The saturation field of a Heisenberg magnet on a graph of five sites and five bonds

Site i has spin sᵢ and spin vector Sᵢ (ħ = 1). When −BΣᵢ Sᵢᶻ is added, the fully polarized state is a ground state exactly when B ≥ B*. Enclose B* for
  (a) H = S₁·S₂ + S₂·S₃ + S₂·S₄ + 2S₂·S₅ + S₄·S₅, with all spins 1/2
  (b) H = S₁·S₂ + S₂·S₃ + S₂·S₄ + S₂·S₅ + S₄·S₅, with all spins 1
  (c) H = 3S₁·S₂ + 3S₂·S₃ + 2S₂·S₄ + 2S₂·S₅ + 3S₄·S₅, with all spins 1/2

Bounds are rounded outwards (lower ones down, upper ones up). Percentages come from the rounded numbers as printed.

(a) Put nᵢ = sᵢ − Sᵢᶻ ≥ 0 and let J be the couplings. Counted from the polarized state, the energy is Σ Jnᵢnⱼ + Σ (B − Σⱼ Jsⱼ)nᵢ plus the transverse exchange. With |A|² = A†A, that exchange is the cross part of W/2, where
  W = (1/6)|6S₁⁺ + S₂⁺|² + (1/6)|S₂⁺ + 6S₃⁺|² + (1/4)|2S₂⁺ + S₄⁺ + 4S₅⁺|² + (1/24)|4S₂⁺ + 3S₄⁺|² + (35/8)|S₄⁺|².
The rest of W is Σ κᵢSᵢ⁻Sᵢ⁺, and Sᵢ⁻Sᵢ⁺ = nᵢ(2sᵢ + 1 − nᵢ) ≤ 2sᵢnᵢ. Both W and Σ Jnᵢnⱼ are nonnegative and can be dropped. So no number of flips lowers the energy once B ≥ Σⱼ Jsⱼ + κᵢsᵢ at every site:
site | Σⱼ Jsⱼ | κᵢ | field
1 | 1/2 | 6 | 7/2
2 | 5/2 | 1/6 + 1/6 + 1 + 2/3 = 2 | 7/2
3 | 1/2 | 6 | 7/2
4 | 1 | 1/4 + 3/8 + 35/8 = 5 | 7/2
5 | 3/2 | 4 | 7/2
So B* ≤ 7/2.

One magnon, made by Σ uᵢSᵢ⁻, lowers the energy if B < Σ Jsᵢsⱼ(uᵢ − uⱼ)²/Σ sᵢuᵢ². With u = (−1, 6, −1, −1, −3),
  B* ≥ [(3/4)·7² + (1/2)·9² + (1/4)·2²]/[(3/2)·1² + (1/2)·6² + (1/2)·3²] = 313/96 ≥ 3.2604.

Hence 3.2604 ≤ B* ≤ 3.5, a gap of 7.3% of the lower bound. Numerically (uncertified) B* ≈ 3.2683, so the upper bound has 97% of the slack.

(b) Now
  W = (1/4)|4S₁⁺ + S₂⁺|² + (1/4)|S₂⁺ + 4S₃⁺|² + (1/2)|S₂⁺ + 2S₄⁺ + 2S₅⁺|² + |S₄⁺ − S₅⁺|².
It is enough that B reach these fields:
site | Σⱼ Jsⱼ | κᵢ | field
1 | 1 | 4 | 5
2 | 4 | 1/4 + 1/4 + 1/2 = 1 | 5
3 | 1 | 4 | 5
4 | 2 | 2 + 1 = 3 | 5
5 | 2 | 2 + 1 = 3 | 5
So B* ≤ 5.

With u = (−1, 4, −1, −1, −1),
  B* ≥ [4·5²]/[4·1² + 4²] = 5. The bounds meet, so B* = 5.

(c) Now
  W = (1/10)|10S₁⁺ + 3S₂⁺|² + (1/10)|3S₂⁺ + 10S₃⁺|² + (2/15)|3S₂⁺ + 5S₄⁺ + 5S₅⁺|² + (1/42)|14S₄⁺ − S₅⁺|² + (65/14)|S₅⁺|².
It is enough that B reach these fields:
site | Σⱼ Jsⱼ | κᵢ | field
1 | 3/2 | 10 | 13/2
2 | 5 | 9/10 + 9/10 + 6/5 = 3 | 13/2
3 | 3/2 | 10 | 13/2
4 | 5/2 | 10/3 + 14/3 = 8 | 13/2
5 | 5/2 | 10/3 + 1/42 + 65/14 = 8 | 13/2
So B* ≤ 13/2.

With u = (−2, 6, −2, −1, −1),
  B* ≥ [(3/2)·8² + 7²]/[2² + (1/2)·6² + 1²] = 145/23 ≥ 6.3043.

Hence 6.3043 ≤ B* ≤ 6.5, a gap of 3.1% of the lower bound. Numerically B* ≈ 6.3117, so the upper bound has 96% of the slack.